Bottom of the lowest band, from local energies, in a one-dimensional lattice without a centre of inversion

A particle in the infinite continuum has H = −∇² + V, where

V = 6 C₁ + 5 C₂ − 4 C₃ − 3 C₄
C₁ = cos 2x
C₂ = sin 2x
C₃ = cos 3x
C₄ = sin 3x

Here x is the position times the lattice's wave number b, and energies are in units of ħ²b²/2m. Bound the least energy E₀, which is measured from V's mean.

Bounds are rounded outwards (lower ones down, upper ones up). Percentages come from the printed numbers.

Term by term V ≥ −(6×1 + 5×1 + 4×1 + 3×1) = −18, and subdividing the cell proves V ≥ v = −11.5. To improve on E₀ ≥ −11.5, write H = (∇ + ∇S)†·(∇ + ∇S) + ε, with S real and periodic. Here ε = V + ∇²S − |∇S|² is the local energy of exp(−S). The first term is nonnegative and annihilates exp(−S), so min ε ≤ E₀ ≤ max ε (Barta).

Build S from C₁, C₂, C₃ and C₄. Each symmetrized wave C below has −∇²C = tC, so its coefficient in ∇Cᵢ·∇Cⱼ is that in CᵢCⱼ times (tᵢ + tⱼ − t)/2.

wave | t | size at most
C₁ | 4 | 1
C₂ | 4 | 1
C₃ | 9 | 1
C₄ | 9 | 1
C₅ = cos x | 1 | 1
C₆ = sin x | 1 | 1
C₇ = cos 4x | 16 | 1
C₈ = sin 4x | 16 | 1
C₉ = cos 5x | 25 | 1
C₁₀ = sin 5x | 25 | 1
C₁₁ = cos 6x | 36 | 1
C₁₂ = sin 6x | 36 | 1

C₁² = 1/2 + (1/2) C₇, so |∇C₁|² = 2 − 2 C₇
C₁C₂ = (1/2) C₈, so ∇C₁·∇C₂ = −2 C₈
C₁C₃ = (1/2) C₅ + (1/2) C₉, so ∇C₁·∇C₃ = 3 C₅ − 3 C₉
C₁C₄ = (1/2) C₆ + (1/2) C₁₀, so ∇C₁·∇C₄ = 3 C₆ − 3 C₁₀
C₂² = 1/2 − (1/2) C₇, so |∇C₂|² = 2 + 2 C₇
C₂C₃ = −(1/2) C₆ + (1/2) C₁₀, so ∇C₂·∇C₃ = −3 C₆ − 3 C₁₀
C₂C₄ = (1/2) C₅ − (1/2) C₉, so ∇C₂·∇C₄ = 3 C₅ + 3 C₉
C₃² = 1/2 + (1/2) C₁₁, so |∇C₃|² = 9/2 − (9/2) C₁₁
C₃C₄ = (1/2) C₁₂, so ∇C₃·∇C₄ = −(9/2) C₁₂
C₄² = 1/2 − (1/2) C₁₁, so |∇C₄|² = 9/2 + (9/2) C₁₁

For S = s₁C₁ + s₂C₂ + s₃C₃ + s₄C₄, ε has mean −2 s₁² − 2 s₂² − 4.5 s₃² − 4.5 s₄², and its terms include C₁ times 6 − 4 s₁, C₂ times 5 − 4 s₂, C₃ times −4 − 9 s₃ and C₄ times −3 − 9 s₄.

The coefficients 1.5, 1.25, −4/9 and −1/3 would make ∇²S cancel V. Tuned for a term-by-term estimate, S = 0.001 C₁ + 0.001 C₂ − 0.33 C₃ − 0.33 C₄ gives
ε = −0.980104 + 5.996 C₁ + 4.996 C₂ − 1.03 C₃ − 0.03 C₄ + 0.00396 C₅ + 0.000004 C₈ − 0.00396 C₁₀ + 0.9801 C₁₂.
The waves add up to at most 13.041 in size, so E₀ ≥ −14.03, which is no better than v.

Tuned for the true minimum, S = 0.48 C₁ + 0.58 C₂ − 0.22 C₃ − 0.14 C₄ gives
ε = −1.4396 + 4.08 C₁ + 2.68 C₂ − 2.02 C₃ − 1.74 C₄ + 1.1208 C₅ − 0.3624 C₆ − 0.212 C₇ + 1.1136 C₈ − 0.1464 C₉ − 1.1688 C₁₀ + 0.1296 C₁₁ + 0.2772 C₁₂.
Subdivision proves −6.74 ≤ ε ≤ 7.5 everywhere.

Since min ε is concave in S, it can be maximized numerically, and then proved by subdivision. The listed waves join S in order of their terms' sizes in the last ε above. The shortfall is measured from the upper end of −6.0937333 ≤ E₀ ≤ −6.0937332, which Ritz's method and a Schur complement give in 53 fully symmetric functions (the ground state is positive, so it has that symmetry).

waves in S | rounded coefficients of C₁, C₂, C₃, C₄ | E₀ ≥ | relative shortfall | time
C₁, C₂, C₃ and C₄ | 0.48, 0.58, −0.21, −0.14 | −6.719 | 10% | 21 ms
+ C₅, C₁₀ | 0.90, 0.61, −0.20, −0.27 | −6.249 | 2.5% | 24 ms
+ C₆, C₈, C₁₂ | 0.81, 0.60, −0.003, −0.17 | −6.135 | 0.68% | 37 ms
+ C₇, C₉, C₁₁ | 0.60, 0.66, 0.014, −0.21 | −6.0966 | 0.047% | 76 ms
+ 12 more from the previous row's ε | 0.51, 0.50, 0.031, −0.29 | −6.093764 | 0.00051% | 0.2 s

Add one wave to C₁, C₂, C₃ and C₄ and optimize again, for six of the eight others. C₅ with a rounded coefficient of 0.85 gives E₀ ≥ −6.490 (removing 37% of the shortfall), C₇ with −0.059 gives −6.639 (13%), C₈ with 0.077 gives −6.543 (28%), C₁₀ with −0.048 gives −6.283 (70%) and C₁₂ with 0.0090 gives −6.692 (4.3%). C₆ removes little or nothing.

Second-order perturbation theory gives −6²×(1/2)/4 − 5²×(1/2)/4 − 4²×(1/2)/9 − 3²×(1/2)/9 ≈ −9.014, which is provably too low, by about 48% of |E₀|.